Sobolev's inequality for an ellipsoidal well

A particle in three dimensions has H = −∇² − λv (ħ²/2m = 1), with v = 1/(s + 1)⁶ and s² = 2x² + 2xy + 3y² + 4z². Enclose the coupling λ* above which it binds.

Bounds are rounded outwards (lower ones down, upper ones up). Their gap and ratio come from the rounded numbers as printed.

Sobolev's inequality ∫|∇ψ|² ≥ 3(π/2)^(4/3)‖ψ‖₆² and Hölder's exclude binding while λ(∫v^(3/2))^(2/3) ≤ 3(π/2)^(4/3). The form s² has the matrix [[2, 1, 0], [1, 3, 0], [0, 0, 4]], with determinant 20 and trace 9. As ∫s²v^(3/2) ds = 1/168, ∫v^(3/2) = 4π·(1/168)/√20 = √5·π/420, and λ* ≥ 3(2205π²)^(1/3) > 83.75.

For a trial function f(s), cut off far out, |∇s|² averages to a third of the trace. Here f = 1/(s + 1) has ∫s²f′² ds = 1/3 and ∫s²vf² ds = 1/105, so λ* ≤ 3·(1/3)/(1/105) = 105.

So 83.75 ≤ λ* ≤ 105.00, a gap of 20% of the upper bound. The bounds' ratio is 1.25, of which a factor 1.11 is the arithmetic over the geometric mean of the matrix's eigenvalues.